Bottom of the lowest band, from local energies, in a hexagonal lattice with plane group p3m1

A particle in the infinite continuum has H = −∇² + V, where

V = −2.5 C₁ − 1.5 C₂
C₁ = cos x + cos y + cos(x − y)
C₂ = sin(3x − 2y) − sin(3x − y) + sin(2x − 3y) − sin(2x + y) − sin(x − 3y) + sin(x + 2y)

The coordinates are the phases bᵢ·r of the cell's reciprocal basis, so ∇² = ∂x² + ∂x∂y + ∂y², with energies in units of ħ²b₁²/2m. Reciprocal vectors G = (h, j) have integer entries, and |G|² = h² + hj + j². Bound the least energy E₀, which is measured from V's mean.

Bounds are rounded outwards (lower ones down, upper ones up). Percentages come from the printed numbers.

Term by term V ≥ −(2.5×3 + 1.5×6) = −16.5, and subdividing the cell proves V ≥ v = −8.35. To improve on E₀ ≥ −8.35, write H = (∇ + ∇S)†·(∇ + ∇S) + ε, with S real and periodic. Here ε = V + ∇²S − |∇S|² is the local energy of exp(−S). The first term is nonnegative and annihilates exp(−S), so min ε ≤ E₀ ≤ max ε (Barta).

Build S from C₁ and C₂. Each symmetrized wave C below has −∇²C = tC, so its coefficient in ∇Cᵢ·∇Cⱼ is that in CᵢCⱼ times (tᵢ + tⱼ − t)/2.

wave | t | size at most
C₁ | 1 | 3
C₂ | 7 | 6
C₃ = cos(2x − y) + cos(x − 2y) + cos(x + y) | 3 | 3
C₄ = cos 2x + cos 2y + cos(2x − 2y) | 4 | 3
C₅ = sin 2x − sin 2y − sin(2x − 2y) | 4 | 3
C₆ = cos(3x − 2y) + cos(3x − y) + cos(2x − 3y) + cos(2x + y) + cos(x − 3y) + cos(x + 2y) | 7 | 6
C₇ = sin 3x − sin 3y − sin(3x − 3y) | 9 | 3
C₈ = cos(4x − 2y) + cos(2x − 4y) + cos(2x + 2y) | 12 | 3
C₉ = sin(4x − 3y) − sin(4x − y) + sin(3x − 4y) − sin(3x + y) − sin(x − 4y) + sin(x + 3y) | 13 | 6
C₁₀ = cos 4x + cos 4y + cos(4x − 4y) | 16 | 3
C₁₁ = cos(5x − 4y) + cos(5x − y) + cos(4x − 5y) + cos(4x + y) + cos(x − 5y) + cos(x + 4y) | 21 | 6
C₁₂ = cos 5x + cos 5y + cos(5x − 5y) | 25 | 3
C₁₃ = cos(6x − 3y) + cos(3x − 6y) + cos(3x + 3y) | 27 | 3
C₁₄ = cos(6x − 4y) + cos(6x − 2y) + cos(4x − 6y) + cos(4x + 2y) + cos(2x − 6y) + cos(2x + 4y) | 28 | 6

C₁² = 3/2 + C₁ + C₃ + (1/2) C₄, so |∇C₁|² = 3/2 + (1/2) C₁ − (1/2) C₃ − (1/2) C₄
C₁C₂ = −C₅ − (1/2) C₂ − C₇ + (1/2) C₉, so ∇C₁·∇C₂ = −2 C₅ − (1/4) C₂ + (1/2) C₇ − (5/4) C₉
C₂² = 3 − C₁ + C₃ − C₆ + C₈ − C₁₀ + C₁₁ − C₁₂ + C₁₃ − (1/2) C₁₄, so |∇C₂|² = 21 − (13/2) C₁ + (11/2) C₃ − (7/2) C₆ + C₈ + C₁₀ − (7/2) C₁₁ + (11/2) C₁₂ − (13/2) C₁₃ + (7/2) C₁₄

For S = s₁C₁ + s₂C₂, ε has mean −1.5 s₁² − 21 s₂², and its terms include C₁ times −2.5 − s₁ − 0.5 s₁² + 6.5 s₂² and C₂ times −1.5 − 7 s₂ + 0.5 s₁s₂.

The coefficients −2.5 and −3/14 would make ∇²S cancel V. Tuned for a term-by-term estimate, S = −0.17 C₂ gives
ε = −0.6069 − 2.31215 C₁ − 0.31 C₂ − 0.15895 C₃ + 0.10115 C₆ − 0.0289 C₈ − 0.0289 C₁₀ + 0.10115 C₁₁ − 0.15895 C₁₂ + 0.18785 C₁₃ − 0.10115 C₁₄.
The waves add up to at most 12.308 in size, so E₀ ≥ −12.92, which is no better than v.

Tuned for the true minimum, S = −0.69 C₁ − 0.14 C₂ gives
ε = −1.12575 − 1.92065 C₁ − 0.4717 C₂ + 0.13025 C₃ + 0.23805 C₄ + 0.3864 C₅ + 0.0686 C₆ − 0.0966 C₇ − 0.0196 C₈ + 0.2415 C₉ − 0.0196 C₁₀ + 0.0686 C₁₁ − 0.1078 C₁₂ + 0.1274 C₁₃ − 0.0686 C₁₄.
At (0, 0), ε ≈ −5.43, and subdivision proves −5.50 ≤ ε ≤ 5.5 everywhere.

Since min ε is concave in S, it can be maximized numerically, and then proved by subdivision. The listed waves join S in order of their terms' sizes in the last ε above. The shortfall is measured from the upper end of −5.1485 ≤ E₀ ≤ −5.1484, which Ritz's method and a Schur complement give in 480 fully symmetric functions (the ground state is positive, so it has that symmetry).

waves in S | rounded coefficients of C₁, C₂ | E₀ ≥ | relative shortfall | time
C₁ and C₂ | −0.68, −0.14 | −5.47 | 6.2% | 46 ms
+ C₅, C₉ | −0.70, −0.15 | −5.41 | 5.1% | 77 ms
+ C₄, C₆, C₁₁ | −0.90, −0.072 | −5.26 | 2.2% | 0.2 s
+ C₃, C₇, C₈, C₁₀, C₁₂, C₁₃, C₁₄ | −1.3, −0.14 | −5.168 | 0.38% | 1.3 s

The dual of the first row minimizes the energy over densities subject only to the uncertainty relation ⟨−∇²⟩ ≥ (1/4) ⟨C₁⟩²/⟨3/2 + (1/2) C₁ − (1/2) C₃ − (1/2) C₄⟩ and those for other mixtures of C₁ and C₂. These means are uncertified:

mean of | relaxed density | ground state
C₁ | 2.3 | 2.4
C₂ | 0.46 | 0.37
−∇² | 1.0 | 1.3

Second-order perturbation theory gives −2.5²×(3/2)/1 − 1.5²×3/7 ≈ −10.34, which is provably too low, by about 101% of |E₀|.